Partition function of an Ising spin glass on a 3×4 grid with both diagonals

Spins σ = ±1 on sites a to l have H = −ΣJσσ′ over 29 bonds.
J = 1: af, bc, bf, bg, cf, dh, ej, fg, gh, gj, gk, hk, jk, kl
J = −1: ab, ae, be, cd, cg, ch, dg, ef, ei, fi, fj, fk, gl, hl, ij
Bound ln Z at kT = 2.

Bounds are rounded outwards (lower ones down, upper ones up), and the gaps between them come from the printed numbers.

As a trial state, keep only the tree ae, bf, cd, ch, ef, ej, gh, gk, hl, ij, jk. Correlations multiply along it, with t = tanh(1/2) = 0.4621, so the other bonds' J⟨σσ⟩ are: ab via ef, −t³; af via e, t²; bc via fejkgh, t⁷; be via f, t²; bg via fejk, −t⁵; cf via hgkje, t⁶; cg via h, t²; dg via ch, −t³; dh via c, t²; ei via j, t²; fg via ejk, −t⁴; fi via ej, −t³; fj via e, t²; fk via ej, t³; gj via k, t²; gl via h, t²; hk via g, t²; kl via gh, −t³. Gibbs–Bogoliubov adds (9t² − 3t³ − t⁴ − t⁵ + t⁶ + t⁷)/T to 12 ln 2 + 11 ln cosh(1/2), so ln Z ≥ 10.425. Retuning the tree's correlations gives 10.991, with gh moving most, to 0.90.

If a random tree contains each bond with probability ρ, then H is the mean of tree models with couplings J/ρ, and convexity bounds ln Z from above. With the three trees
ab, be, bg, ch, dh, ef, fk, gl, hk, ij, jk
ae, bc, bf, cd, cg, ei, ej, gh, gj, gk, kl
ae, af, be, cf, dg, fg, fi, fj, hk, hl, jk
equally likely, ln Z ≤ 12 ln 2 + (25/3) ln cosh(3/2) + (8/3) ln cosh(3/4) ≤ 16.136. Over all 1,612,127 spanning trees, ρ is the effective resistance: 63/233 on fg; about 0.30 on bf, cg, fj, gk, ef, gh; about 0.34 on bg, cf, fk, gj; about 0.37 on be, ch, ej, hk; about 0.39 on bc, jk; about 0.43 on af, dg, fi, gl; about 0.45 on ab, cd, ij, kl, ae, dh, ei, hl. The unrounded values give 16.014.

Any n sites can hold Σρ ≤ n − 1, and within that limit the best ρ evens out |J|/ρ. The densest part is the whole graph, with Σ|J| = 29 for eleven tree bonds. So ln Z ≤ 12 ln 2 + 11 ln cosh(29/22) ≤ 15.955, whatever the signs.

Splitting Z by the relative signs of some spins merges them into one, which feels the sum of their fields. Each line bounds one branch's ln Z with its own best ρ, after any constant ΣJσσ′/T among the merged spins.
f = g: field a + 2b − d − e + h − i − l; 1/2 + 11 ln 2 + 3 ln cosh(7/6) + 7 ln cosh(15/14) ≤ 13.2474
f = −g: field a + 2c + d − e − h − i − 2j − 2k + l; −1/2 + 11 ln 2 + 6 ln cosh(4/3) + 4 ln cosh(5/4) ≤ 13.9118
f = g = h: field a + 2b − c − e − i + k − 2l; 1 + 10 ln 2 + 3 ln cosh(7/6) + 4 ln cosh(9/8) + ln cosh(1) + ln cosh(1/2) ≤ 12.311824
f = g = −h: field a + 2b + c − 2d − e − i − k; 10 ln 2 + 5 ln cosh(6/5) + 3 ln cosh(1) + ln cosh(1/2) ≤ 11.321374
f = −g = h: field a + c + 2d − e − i − 2j − k; −1 + 10 ln 2 + 3 ln cosh(7/6) + 4 ln cosh(9/8) + ln cosh(1) + ln cosh(1/2) ≤ 10.311824
f = −g = −h: field a + 3c − e − i − 2j − 3k + 2l; 10 ln 2 + 4 ln cosh(3/2) + 4 ln cosh(5/4) + ln cosh(1/2) ≤ 13.016318
The table sums Z over these branches and those of further splits, giving each its own retuned tree for the lower bound. The spins are picked greedily for the upper bound, in an untimed search. Gaps are relative to ln Z − 12 ln 2, which by enumeration is 3.206.
spins merged | ln Z ≥ | ln Z ≤ | gap | time
fg | 11.217 | 14.327 | 97% | 0.1 s
fgh | 11.374 | 13.573 | 69% | 0.2 s
fghb | 11.446 | 12.816 | 43% | 0.3 s
fghbj | 11.498 | 12.134 | 20% | 0.5 s
fghbjk | 11.507 | 11.654 | 4.6% | 0.7 s
fghbjke | 11.521 | 11.554 | 1.0% | 0.4 s
fghbjkec | 11.523 | 11.524 | 0.031% | 0.3 s

Of 24 rings of 3 bonds, 12 are frustrated; of 48 rings of 4 bonds, 27 are frustrated. Enumeration gives the levels −17 (×2), −15 (×12), −13 (×28), −11 (×70), … and ln Z = 11.524. Bethe's choice ρ = 1 gives 11.801, which the bounds already show to be too high. At other temperatures, without branching, ln Z is bounded as follows.
T | tree ≥ | exact | reweighted ≤
8 | 8.42 | 8.54 | 8.91
4 | 8.84 | 9.19 | 10.56
1 | 18.36 | 18.48 | 29.75
1/2 | 34.78 | 34.80 | 58.70